Anticommutation bounds for Ising bonds with mixed axes in a field on a sawtooth chain of 3 triangles

With Pauli matrices X, Y, Z on 7 sites, H is the sum of
3XᵢXⱼ on i–j = 3–4, 4–5
ZᵢZⱼ on i–j = 1–2, 1–3, 2–3, 3–5, 5–6, 5–7, 6–7
−2Zᵢ on every site
Bound its lowest eigenvalue E₀.

Bounds, including those on the stars' eigenvalues, are rounded outwards (lower ones down, upper ones up). Percentages come from the printed bounds.

The 16 terms alone give E₀ ≥ −2×3 − 7×1 − 7×2 = −27. If strings P anticommute in pairs, (Σ cP)² = Σ c². Split H into such groups, and add up their minima:
  3X₃X₄ − 2Z₃ ≥ −√13
  3X₄X₅ − 2Z₅ ≥ −√13
  the 12 terms left, one by one, ≥ −17
So E₀ ≥ −2×√13 − 7×1 − 5×2 ≥ −24.212.

Halving some terms between two groups does better:
  1.5X₃X₄ − 2Z₃ ≥ −2.5
  1.5X₃X₄ − 2Z₄ ≥ −2.5
  1.5X₄X₅ + Z₃Z₅ ≥ −√3.25
  1.5X₄X₅ − 2Z₅ ≥ −2.5
  the 10 terms left, one by one, ≥ −14
So E₀ ≥ −3×2.5 − √3.25 − 6×1 − 4×2 ≥ −23.303.

Or split H into stars, each with the field on a site and half of each of its bonds. Their lowest eigenvalues are at least −3 for {1,2,6,7}, −3.808 for {3,5} and −3.606 for {4}, so E₀ ≥ −23.222.

From above, take a stabilizer state with Z₁ = Z₂ = Z₆ = Z₇ = +1 and X₃X₄ = X₄X₅ = −1. Then Z₁Z₂ = Z₁·Z₂ = +1 (frustrated) and Z₆Z₇ = Z₆·Z₇ = +1 (frustrated). The other 8 terms average 0, as each anticommutes with one of these (Z₁Z₃ with X₃X₄, Z₂Z₃ with X₃X₄, Z₃Z₅ with X₃X₄, Z₅Z₆ with X₄X₅, Z₅Z₇ with X₄X₅, Z₃ with X₃X₄, Z₄ with X₃X₄, Z₅ with X₄X₅). So E₀ ≤ −2×3 − 4×2 + 2×1 = −12.

Diagonalization certifies −12.70821 ≤ E₀ ≤ −12.70820. Relative to that upper bound, the groups are 83% off, the stars 83% and the stabilizer state 5.6%. A moment bound minimizes ⟨H⟩ requiring only ⟨O†O⟩ ≥ 0, for O in the span of 1 and:
  the 21 single Paulis (14 moments after symmetry): E₀ ≥ −14.282, 12% off
  the 16 terms, knowing only which anticommute (Lovász): E₀ ≥ −22.530, 77% off
  the terms, with their true products (30 moments): E₀ ≥ −12.70821, <0.001% off
  + all strings on a site or bond (54 moments): E₀ ≥ −12.70821, <0.001% off
  + products of touching terms (56 moments): E₀ ≥ −12.70821, <0.001% off
  + products of any two terms (93 moments, 0.3 s): E₀ ≥ −12.70821, <0.001% off

Uncertified means of each type of term:
term | Lovász | last relaxation | a ground state
XX | −0.479 | −0.894 | −0.894
ZZ | −0.913 | 0.222 | 0.222
Z | 0.948 | 0.635 | 0.635